Temple's bound by hand for the lowest Pᵉ level of charges −2, −3, +7 with masses 3, 1, ∞

Particles 1, 2 and 3 have charges −2, −3, +7 and masses 3, 1, ∞, and move in continuous space. With ħ = 1,
H = p₁²/6 + p₂²/2 − 14/r₁ − 21/r₂ + 6/r₁₂,
where r₁ and r₂ are measured from particle 3.
The Pᵉ sector has L = 1 and even parity. It has no s orbitals, so its continuum starts at E∞ = −73.5, the 2p energy of the pair (1, 3). Enclose its lowest level E₁ with a single exponential, relative to the binding energy B = E∞ − E₁.

Bounds are rounded outwards (lower ones down, upper ones up). Gaps and the final percentages come from the printed numbers.

The next level. Removing the positive term 6/r₁₂ lowers the first levels to −128.625 (2p2p), −98 (2p3p) and −87.791… (3p2p). On 2p2p and 2p3p, r₁₂ has the matrix D ≈ [0.26994, −0.077327; −0.077327, 0.61004], and by Cauchy–Schwarz 1/r₁₂ is at least the operator that is D⁻¹ on them and 0 elsewhere (Bazley's projection). Adding 6D⁻¹ to their energies gives [−105.560, 2.924; 2.924, −87.794], with eigenvalues −106.03 and −87.33. 3p2p and the higher states stay put, so, rounding down, E₂ ≥ −87.8. With no level in between, (H − E₁)(H + 87.8) ≥ 0, which is Temple's E₁ ≥ ⟨H⟩ − σ²/(−87.8 − ⟨H⟩) for a state with ⟨H⟩ < −87.8 and variance σ².

An uncorrelated function. Take φ = A exp(−21r₁ − 8r₂), with wⱼ = xⱼ + iyⱼ, A = w₁z₂ − z₁w₂ and θᵢ the angle at particle i:
Hφ/φ = −105.5 − 5/r₂ + 6/r₁₂.
Here ⟨1/r₂⟩ = 4 and ⟨1/r₁₂⟩ ≈ 3.59076, so ⟨H⟩ ≈ −105.5000 − 20.0000 + 21.5446 = −103.9554, which rounds up to −103.955. Also ⟨1/r₁₂²⟩ ≈ 16.3923, ⟨1/r₂²⟩ = 64/3 and ⟨1/(r₂r₁₂)⟩ ≈ 17.6019. The covariances of 1/r₂ and 1/r₁₂ are
[5.333, 3.239; 3.239, 3.499].
Weighted by the coefficients in Hφ/φ, the diagonal gives 133.3 + 126.0 and the cross terms −194.3, so σ² ≈ 65.0. Subtracting 65.0/16.155 gives −107.98 ≤ E₁ ≤ −103.955.

A correlated function. Take φ = A exp(−21r₁ − 10r₂ + 1.3r₁₂):
Hφ/φ = −9347/75 − 1/r₂ + 38/(15r₁₂) + 9.1 cos θ₁ + 13 cos θ₂.
Here ⟨1/r₂⟩ ≈ 4.4267, ⟨1/r₁₂⟩ ≈ 3.7603, ⟨cos θ₁⟩ ≈ 0.42003 and ⟨cos θ₂⟩ ≈ 0.88205, so ⟨H⟩ ≈ −124.6267 − 4.4267 + 9.5261 + 3.8223 + 11.4667 = −104.2383, which rounds up to −104.238. The covariances of 1/r₂, 1/r₁₂, cos θ₁ and cos θ₂ are
[6.752, 3.550, 0.3381, −0.2535; 3.550, 3.647, −0.07618, −0.1600; 0.3381, −0.07618, 0.1633, −0.01524; −0.2535, −0.1600, −0.01524, 0.02744].
Weighted by the coefficients in Hφ/φ, the diagonal gives 6.75 + 23.41 + 13.52 + 4.64 and the cross terms −35.21, so σ² ≈ 13.11. Subtracting 13.11/16.438 gives −105.036 ≤ E₁ ≤ −104.238.

For scale, a separate calculation with 91 Hylleraas terms gives −104.422722 ≤ E₁ ≤ −104.422650, whose upper end gives B ≈ 30.9. These are several choices of exp(−αr₁ − βr₂ + γr₁₂), some tuned on a coarse grid:
choice | α, β, γ | E₁ ≤ | σ² | E₁ ≥ | gap/B
hydrogenic | 21, 10.5, 0 | −101.921 | 183.5 | −115.0 | 0.42
tuned for ⟨H⟩ at γ = 0 | 20.5, 8.5, 0 | −104.048 | 64.5 | −108.02 | 0.13
tuned for Temple at γ = 0 | 21, 8, 0 | −103.955 | 65.0 | −107.98 | 0.13
tuned for ⟨H⟩ | 20.5, 9, 0.8 | −104.3156 | 22.123 | −105.656 | 0.043
tuned for Temple | 21, 10, 1.3 | −104.238 | 13.11 | −105.036 | 0.026
exact cusps | 21, 10.5, 2.25 | −103.977 | 42.8 | −106.63 | 0.086

One more term, ψ = (1 + t f) A exp(−21r₁ − 10r₂ + 1.3r₁₂), with t chosen for the lower bound:
f | t | E₁ ≤ | σ² | E₁ ≥ | gap/B
r₁₂² | −0.29 | −104.163 | 13.44 | −104.985 | 0.027
r₁r₂ cos θ₃ | 1.4 | −104.2774 | 9.34 | −104.845 | 0.018
(r₁ − r₂)² | 0.42 | −104.292 | 11.413 | −104.985 | 0.022
r₂² | 0.9 | −104.327 | 10.6 | −104.969 | 0.021
The table leaves out f = r₁₂, r₁r₂, r₁, r₂ and (r₁₂ − r₂), each of which removes under 3% of the lower bound's error. For f = r₁r₂ cos θ₃, in Lehmann's form, E₁ ≥ −87.8 + ‖(H + 87.8)ψ‖²/⟨ψ|H + 87.8|ψ⟩ ≈ −87.8 − (283.33 − 4.7666t + 1.3120t²)/(16.438 − 0.012847t − 0.019272t²), which at t = 1.4 is at least −104.845.

Measured from −104.422650, that function's upper bound is 0.47% of B higher and its lower bound 1.4% lower, against 78% without repulsion. Bazley's small matrix itself gives E₁ ≥ −106.1, which is 5.4% lower.